The mixture A₃BC in a two-dimensional trap, with Gaussian forces

Three bosons A of mass 2, one particle B of mass 6 and one particle C of mass 1 move in ℝ², each with p²/2m + ½mx² (ħ = ω = 1). A pair at distance r has V = −2 exp(−r²) for AA, V = −6 exp(−r²) for AB, V = 4 exp(−r²) for AC and V = −6 exp(−r²) for BC. E is the ground-state energy.

Bounds, including those on the pairs' levels, are rounded outwards (lower ones down, upper ones up). The gap and its percentage come from the printed numbers.

The total mass is 6 + 6 + 1 = 13. Post's identity makes H − 1 a sum of pair terms ½wp² + ½kr² + V, with k = mm′/13 and w = (m + m′)²/(13mm′). Bazley's projection certifies their levels.
pair | number | k | w | √(wk) | first order | level ≥
AA | 3 | 4/13 | 4/13 | 0.3077 | 0.3077 − 1.0000 | −0.9918
AB | 3 | 12/13 | 16/39 | 0.6154 | 0.6154 − 3.6000 | −3.8887
AC | 3 | 2/13 | 9/26 | 0.2308 | 0.2308 + 1.6000 | 0.6733
BC | 1 | 6/13 | 49/78 | 0.5385 | 0.5385 − 2.7692 | −3.5092
So E ≥ 1 − 3 × 0.9918 − 3 × 3.8887 + 3 × 0.6733 − 3.5092 = −15.1308.

The internal kinetic energy of A₃ can be reshared, since any normalized mix of pᵢ − P/N, pⱼ − P′/N′ and two species' relative momentum is conjugate to r, with P and P′ their total momenta. A share s from N bosons of total mass M gives like pairs w = 4s/M, and n unlike pairs √w = Σ√(s(N − 1)²/Mn) + √((M + M′)²/13MM′n). A gives 0.449 (was 6/13) to AA, 0.538 (was 6/13) to AB and 0.013 (was 1/13) to AC (0.32 s to optimize).
pair | w, rounded down | √(wk) | first order | level ≥
AA | 0.449 × 2/3 ≥ 0.29933 | 0.3035 | 0.3035 − 1.0069 | −1.0037
AB | [√(0.538 × 2/9) + √(4/39)]² ≥ 0.44358 | 0.6399 | 0.6399 − 3.5436 | −3.8126
AC | [√(0.013 × 2/9) + √(49/234)]² ≥ 0.26148 | 0.2006 | 0.2006 + 1.7363 | 0.6381
BC | 49/78 ≥ 0.62820 | 0.5385 | 0.5385 − 2.7692 | −3.5092
Now E ≥ 1 − 3 × 1.0037 − 3 × 3.8126 + 3 × 0.6381 − 3.5092 = −15.0438.

From above take exp(−½Σar²), with a = 0.92 for AA, 2.9 for AB, −0.064 for AC and 0.62 for BC. A pair has ⟨r²⟩ = R and ⟨exp(−r²)⟩ = (1 + R)^(−1), where R is its resistance in a network of conductances a. Modes within A have stiffness 3 × 0.92 + 1 × 2.9 − 1 × 0.064 = 5.596. Energies are rounded up.
pair | R | (1/2)a(1/m + 1/m′) | (1/2)kR | ⟨V⟩ | all such pairs
AA | 2/5.596 ≈ 0.3574 | 0.4600 | 0.0550 | −1.4734 | −2.8752
AB | (2/3)/5.596 + 1/8.422 ≈ 0.23787 | 0.9667 | 0.1098 | −4.8470 | −11.3115
AC | (2/3)/5.596 + 1/0.38676 ≈ 2.705 | −0.0480 | 0.2081 | 1.0797 | 3.7194
BC | 1/0.42367 ≈ 2.3603 | 0.3617 | 0.5447 | −1.7855 | −0.8791
With the centre of mass, E ≤ −10.3464.

So −15.0438 ≤ E ≤ −10.3464. The gap 4.6974 is 20% of the trial state's Σ|⟨V⟩| = 24.0, and resharing gained little. Gaussians of the unrounded widths overshoot the reshared levels by totals of 0.0122 for AA, 0.0234 for AB, 2.0941 for AC and 2.4015 for BC, leaving 0.1662 for the trial state's extra kinetic energy and rounding. Attraction wins, as E is below the free 5. Without the trap this state has internal energy −13.009 or less, so some of the atoms bind by themselves.

Changing only AB gives:
V for AB | A's share to AB | Post | reshared | upper
6 exp(−r²) | 0.131 | 3.397 | 3.768 | 8.597
−3 exp(−r²) | 0.391 | −7.933 | −7.851 | −3.279
−12 exp(−r²) | 0.686 | −30.471 | −30.178 | −25.372